Ground-state bootstrap of a chain of double wells

On the whole of ℝ³, with ħ = 1, H = ½(p_x² + p_y² + p_z²) + V and
  V = −(x² + y² + z²) + 0.25(x⁴ + y⁴ + z⁴) + 3[(x² − y²)² + (y² − z²)²].
Bound the ground energy E₀ on both sides.

Bounds, including derived ones, are rounded outwards (lower ones down, upper ones up). Widths, growth factors and percentages come from the printed numbers, and keep two significant digits.

Expanded, V = 3.25x⁴ − 6x²y² + 6.25y⁴ − 6y²z² + 3.25z⁴ − x² − y² − z². The ground state is invariant under z → −z, y → −y, x → −x and (x, z) → (z, x). The partial derivatives of V are
  V_x = 13x³ − 12xy² − 2x
  V_y = −12x²y + 25y³ − 12yz² − 2y
  V_z = −12y²z + 13z³ − 2z
Stationarity, ⟨[H, O]⟩ = 0, gives
  O = xp_x: ⟨p_x²⟩ = 13⟨x⁴⟩ − 12⟨x²y²⟩ − 2⟨x²⟩
  O = yp_y: ⟨p_y²⟩ = −12⟨x²y²⟩ + 25⟨y⁴⟩ − 12⟨y²z²⟩ − 2⟨y²⟩
So E₀ = ⟨ε⟩, with ε = 9.75x⁴ − 18x²y² + 18.75y⁴ − 18y²z² + 9.75z⁴ − 2x² − 2y² − 2z².

Every state has ⟨O†O⟩ ≥ 0, and the ground state also has ⟨O†[H, O]⟩ ≥ 0, as O cannot lower its energy. For O = ∂_x + W, with a polynomial W, these are ⟨P⟩ ≥ 0 and ⟨N⟩ ≥ 0, where
  P = xV_x + W² − W_x, N = ½V_xx − 2WV_x + 0.5|∇W|², and likewise in the other variables.

From below:
  O = ∂_x + 0.2x: P₁ = 13x⁴ − 12x²y² − 1.96x² − 0.2
  O = ∂_y + 0.2y: P₂ = −12x²y² + 25y⁴ − 12y²z² − 1.96y² − 0.2
  O = ∂_z + 0.2z: P₃ = −12y²z² + 13z⁴ − 1.96z² − 0.2
  ε − 0.5P₁ − 0.5P₂ − 0.5P₃ = 3.25x⁴ − 6x²y² + 6.25y⁴ − 6y²z² + 3.25z⁴ − 1.02x² − 1.02y² − 1.02z² + 0.3
This equals −3 + vᵀGv, where the positive pivots of G's Gaussian elimination show that it is a sum of squares:
  v = (z², y², x², 1), G = [3.25, −3, 0, −0.51; −3, 6.25, −3, −0.51; 0, −3, 3.25, −0.51; −0.51, −0.51, −0.51, 3.3], pivots ≈ 3.3, 3.5, 0.66, 0.18
Hence E₀ ≥ −3.

From above:
  O = ∂_x + 9.6x: N₄ = −249.6x⁴ + 230.4x²y² + 57.9x² − 6y² + 45.08
  O = ∂_y + 13y: N₅ = 312x²y² − 650y⁴ + 312y²z² − 6x² + 89.5y² − 6z² + 83.5
  O = ∂_z + 9.6z: N₆ = 230.4y²z² − 249.6z⁴ − 6y² + 57.9z² + 45.08
  −ε − 0.041N₄ − 0.03N₅ − 0.041N₆ = 0.4836x⁴ − 0.8064x²y² + 0.75y⁴ − 0.8064y²z² + 0.4836z⁴ − 0.1939x² − 0.193y² − 0.1939z² − 6.20156
This equals −7.3 + vᵀGv:
  v = (z², y², x², 1), G = [0.4836, −0.4032, 0, −0.09695; −0.4032, 0.75, −0.4032, −0.0965; 0, −0.4032, 0.4836, −0.09695; −0.09695, −0.0965, −0.09695, 1.09844], pivots ≈ 0.48, 0.41, 0.091, 0.20
Hence E₀ ≤ 7.3.

Give weight 1 to x, y and z and weight 2 to each momentum. Both conditions, for all O up to a total weight, and stationarity, for products of two such O, form a semidefinite program in the moments. Its least and greatest ⟨H⟩ bound E₀, and its duals are checked exactly. The width between the bounds is relative to the zero-point energy, E₀ − min V ≈ 5.01.

constraints | free moments | lower | upper | width | seconds
⟨V⟩ with position moments only | 6 | −3.0001 | none | — | 0.04
weight 2, without ⟨O†[H, O]⟩ ≥ 0 | 6 | −2.82 | none | — | 0.05
weight 2 (13 operators) | 6 | −2.82 | 6.96 | 2.0 | 0.09
weight 3 (32 operators) | 14 | 1.916 | 3.72 | 0.36 | 0.2
weight 4 (71 operators) | 27 | 2.0080 | 2.16 | 0.030 | 0.6
weight 5 (140 operators) | 49 | 2.01335 | 2.0162 | 5.7×10⁻⁴ | 2
weight 6 (259 operators) | 81 | 2.013583 | 2.013641 | 1.2×10⁻⁵ | 7
weight 7 (448 operators) | 131 | 2.0135967 | 2.01359792 | 2.4×10⁻⁷ | 39

Trial states give E₀ ≤ 2.088 (Hartree product) and E₀ ≤ 2.0135984 (24 oscillator states a variable). The bootstrap's upper bound passes the first at weight 5.

With constraints left out at weight 5, each bound's distance from the opposite end of the best interval, [2.0135967, 2.01359792], grows by the factor in brackets:

restriction | lower | upper
no O above weight 2 mixes three variables | 2.01319 (×1.6) | 2.0199 (×2.4)
⟨O†O⟩ only without momenta | 1.972 (×170) | 2.16 (×56)
⟨O†O⟩ only to weight 4 | 2.01281 (×3.2) | 2.035 (×8.2)
no O of weight 5 acts on x or z | 2.0088 (×19) | 2.12 (×41)
no O of weight 5 acts on y | 2.0093 (×17) | 2.102 (×34)

The same constraints bound other means. The further columns are uncertified.

mean of | certified at weight 5 | a loose optimum at weight 2, without ⟨O†[H, O]⟩ ≥ 0 | Hartree product state
x² | [0.28442, 0.28512] | 2.06 | 0.27
y² | [0.24899, 0.24983] | 2.06 | 0.23
x²y² | [0.08880, 0.08956] | 4.24 | 0.060
x²z² | [0.08690, 0.08775] | 4.24 | 0.070
x⁴ | [0.20307, 0.20389] | 4.24 | 0.18
p_x² | [1.0050, 1.0066] | 0.12 | 1.03

The variance of y is at least 0.248, so the dipole sum rule makes its polarizability at least 4 × 0.248² ≥ 0.246. A Gaussian with variances 0.23, 0.19 and 0.23 gives E₀ ≤ 2.279, above the best upper bound by 5.3% of the zero-point energy. The harmonic approximation min V + ½Σω, with min V ≈ −3 and ω ≈ 2, 7.21, 12.17, gives 7.69, which is provably too high.